How low can the energy of Bi₂Te₃ go?

322 nonrelativistic electrons move in the continuum among 5 fixed point nuclei: two of charge 83 and three of charge 52. All Coulomb terms are included. E is the infimum of the ground-state energy, in hartrees, over all positions of the nuclei at which balls around them don't overlap, of radius 1.4 bohr for Bi and 1.4 bohr for Te. Bound it by hand.

Final and intermediate bounds are rounded outwards (lower ones down, upper ones up) unless marked ≈, with the constant K rounded down. Gaps come from the printed bounds.

1. The united atom. Drop every repulsion, and give a nucleus of charge Z the share Z/322 of the kinetic energy. The Hamiltonian becomes an average of bare atoms of charge 322, whose shells fill as 2, 8, 18, 32, 50, 72, 98, 42:
E ≥ −51842·(2 + 8/4 + 18/9 + 32/16 + 50/25 + 72/36 + 98/49 + 42/64) ≥ −759900.

2. The nearest nucleus. The potential is linear in each nuclear charge, so at worst each is 0 or 83. By Baxter's inequality the whole potential energy is at least −Σ 167/dᵢ, where dᵢ is electron i's distance from the nearest nucleus. The kinetic energy at density ρ is at least K∫ρ^(5/3) (Lieb–Thirring), with K = 2.23 (Frank, Hundertmark, Jex and Nam), and Kρ^(5/3) − Wρ ≥ −cW₊^(5/2) with c = 0.4(0.6/K)^(3/2). Here c ≤ 0.0559. For W = 167/d − 167/0.2, ∫W₊^(5/2) ≤ 5·(5π²/4)·167^(5/2)·√0.2 ≤ 9943000, so
E ≥ −0.0559·9943000 − 322·167/0.2 ≥ −824700.

3. Neutral balls. By Lieb and Oxford, Σ 1/rᵢⱼ averages at least the Hartree energy D less 1.68∫ρ^(4/3). Since 1.68ρ^(4/3) ≤ 0.07ρ^(5/3) + 0.84²ρ/0.07, that costs 0.84²·322/0.07 ≤ 3246 and leaves K = 2.16, with c ≤ 0.0586. Replace D by its tangent at a set of spherical clouds, each of which screens one nucleus to W = Z(1 − r/R)²/r within a radius R that fits in its ball. By Newton's theorem the clouds' mutual energy cancels the nuclear repulsion. Each cloud's own energy is 2Z²/(3R), and ∫W^(5/2) = (2048π/693)Z^(5/2)√R.
Bi, with R = 0.42: 2·83²/(3·0.42) + 0.0586·(2048π/693)·83^(5/2)·√0.42 ≤ 33070
Te, with R = 0.49: 2·52²/(3·0.49) + 0.0586·(2048π/693)·52^(5/2)·√0.49 ≤ 11110
So E ≥ −2·33070 − 3·11110 − 3246 ≥ −102800.

4. Separate atoms as the trial state. For this bound, take the fillings 1s² 2p⁶ 2s² 3d¹⁰ 3s² 3p⁶ 4f¹⁴ 4s² 4p⁶ 4d¹⁰ 5g¹⁸ 5s² 5p³ and 1s² 2p⁶ 2s² 3d¹⁰ 3s² 3p⁶ 4f¹⁴ 4s² 4p⁶ 4d², which needn't be the atom's own. Average over determinants and drop exchange. By Newton's theorem each pair repels by at most ⟨1/r⟩ of its later member, so each subshell sees a point charge Z* and can be hydrogenic. Within a nodeless one there is a further factor 1 − C(4n, 2n)/16ⁿ, at most 5/8 for 1s, 0.73 for 2p, 0.78 for 3d, 0.81 for 4f and 0.83 for 5g. Some combination of hydrogenic 2p, 3p, 4p and 5p is orthogonal to the 2p, 3p and 4p already chosen, and serves as 5p with energy at most −Z*²/50; likewise for 2s, 3s, 3p, 4s, 4p, 4d and 5s.
Bi 1s²: Z* = 83 − 5/16 = 82.6875, energy −2·82.6875²/2 ≤ −6837
Bi 2p⁶: Z* = 83 − 2 − 2.5·0.73 = 79.175, energy −6·79.175²/8 ≤ −4701
Bi 2s²: Z* = 83 − 8 − 0.5 = 74.5, energy −2·74.5²/8 ≤ −1387
Bi 3d¹⁰: Z* = 83 − 10 − 4.5·0.78 = 69.49, energy −10·69.49²/18 ≤ −2682
Bi 3s²: Z* = 83 − 20 − 0.5 = 62.5, energy −2·62.5²/18 ≤ −434
Bi 3p⁶: Z* = 83 − 22 − 2.5 = 58.5, energy −6·58.5²/18 ≤ −1140
Bi 4f¹⁴: Z* = 83 − 28 − 6.5·0.81 = 49.735, energy −14·49.735²/32 ≤ −1082
Bi 4s²: Z* = 83 − 42 − 0.5 = 40.5, energy −2·40.5²/32 ≤ −102
Bi 4p⁶: Z* = 83 − 44 − 2.5 = 36.5, energy −6·36.5²/32 ≤ −249
Bi 4d¹⁰: Z* = 83 − 50 − 4.5 = 28.5, energy −10·28.5²/32 ≤ −253
Bi 5g¹⁸: Z* = 83 − 60 − 8.5·0.83 = 15.945, energy −18·15.945²/50 ≤ −91
Bi 5s²: Z* = 83 − 78 − 0.5 = 4.5, energy −2·4.5²/50 = −0.81
Bi 5p³: Z* = 83 − 80 − 1 = 2, energy −3·2²/50 = −0.24
Te 1s²: Z* = 52 − 5/16 = 51.6875, energy −2·51.6875²/2 ≤ −2671
Te 2p⁶: Z* = 52 − 2 − 2.5·0.73 = 48.175, energy −6·48.175²/8 ≤ −1740
Te 2s²: Z* = 52 − 8 − 0.5 = 43.5, energy −2·43.5²/8 ≤ −473
Te 3d¹⁰: Z* = 52 − 10 − 4.5·0.78 = 38.49, energy −10·38.49²/18 ≤ −823
Te 3s²: Z* = 52 − 20 − 0.5 = 31.5, energy −2·31.5²/18 ≤ −110
Te 3p⁶: Z* = 52 − 22 − 2.5 = 27.5, energy −6·27.5²/18 ≤ −252
Te 4f¹⁴: Z* = 52 − 28 − 6.5·0.81 = 18.735, energy −14·18.735²/32 ≤ −153
Te 4s²: Z* = 52 − 42 − 0.5 = 9.5, energy −2·9.5²/32 ≤ −5.6
Te 4p⁶: Z* = 52 − 44 − 2.5 = 5.5, energy −6·5.5²/32 ≤ −5.6
Te 4d²: Z* = 52 − 50 − 0.5 = 1.5, energy −2·1.5²/32 ≤ −0.14
Adding the atoms, E ≤ −2·18959.05 − 3·6233.34 ≤ −56600.

Result: −102800 ≤ E ≤ −56600. Relative to the trial state's total binding, 56600, the gaps are 1243% (united atom), 1357% (Baxter and Lieb–Thirring) and 81.6% (neutral balls). Step 1 isn't extensive: for 2 copies of Bi₂Te₃ the united atom gives −207368·(2 + 8/4 + 18/9 + 32/16 + 50/25 + 72/36 + 98/49 + 128/64 + 162/81 + 74/100) ≈ −3886000, below step 2's −1649400.